Bazley's bounds for two anyons with statistics parameter 2/5 in a trap, with van der Waals repulsion

Two anyons in a plane gain the phase exp(iπα), α = 2/5, on exchange, and their wavefunction vanishes at contact. They have H = ½(p₁² + p₂² + r₁² + r₂²) + V in oscillator units, with V = 8/r⁶ at distance r. E is the lowest level with relative angular momentum α and an unexcited centre of mass.

Bounds are rounded outwards (lower ones down, upper ones up). Gaps come from the printed numbers.

Write the state as f(r) times the free r^(2/5) exp(−r²/4). On f, H = 12/5 + K + V, and means ⟨…⟩ have the weight r^(9/5) exp(−r²/2). Here Krᵏ = k rᵏ − k(k + 4/5) rᵏ⁻², so Kr² = −28/5 + 2r². ⟨Krᵏ⟩ = 0 gives ⟨r²⟩ = 14/5, ⟨r⁴⟩ = 336/25, ⟨r⁶⟩ = 11424/125, ⟨r⁸⟩ = 502656/625 and ⟨r¹⁰⟩ = 27143424/3125.

K has eigenfunctions f₀ = 1 and f₁ = 1 − (5/14)r², at 0 and 2, and ⟨f₁²⟩ = ⟨1 − (5/7)r² + (25/196)r⁴⟩ = 1 − 2 + 12/7 = 5/7. If P projects on the first n, Schwarz's inequality gives Bazley's V ≥ P(PV⁻¹P)⁻¹P. K plus this smaller operator is an n × n matrix with all other levels untouched, so its levels are lower bounds. V⁻¹ = r⁶/8 needs
⟨f₀|r⁶|f₀⟩ = ⟨r⁶⟩ = 11424/125
⟨f₀|r⁶|f₁⟩ = ⟨r⁶ − (5/14)r⁸⟩ = 11424/125 − 35904/125 = −4896/25
⟨f₁|r⁶|f₁⟩ = ⟨r⁶ − (5/7)r⁸ + (25/196)r¹⁰⟩ = 11424/125 − 71808/125 + 969408/875 = 109344/175.
Normalized, V⁻¹ ≈ [[11.42, −28.97], [−28.97, 109.3]], which is inverted before rounding.
n = 1 gives the level 8/(11424/125) ≈ 0.088 < 2, so E − 12/5 ≥ 0.087.
For n = 2, inverting and adding K gives [[0.2666, 0.0706], [0.0706, 2.0279]], with lowest eigenvalue 1.14725 − √(0.88065² + 0.0706²) ≈ 0.264 < 4, so E − 12/5 ≥ 0.263.

Against the weight's r^(9/5), ⟨r⁻⁶⟩ diverges, so first-order theory gives no upper bound. Here are the bounds on E − 12/5, with gaps relative to V's shift of this level, about 1.07.
n | lower | below the final upper bound
1 | 0.087 | 92%
2 | 0.263 | 76%
4 | 0.727 | 32%
8 | 1.035 | 3.5%
16 | 1.050 | 2.1%
32 | 1.0688 | 0.33%
Inner projections and Rayleigh–Ritz on 24 powers of r, odd ones included and the trial ones starting at r² (0.22 s), give 1.07215 ≤ E − 12/5 ≤ 1.07234. Altogether 3.47215 ≤ E ≤ 3.47234.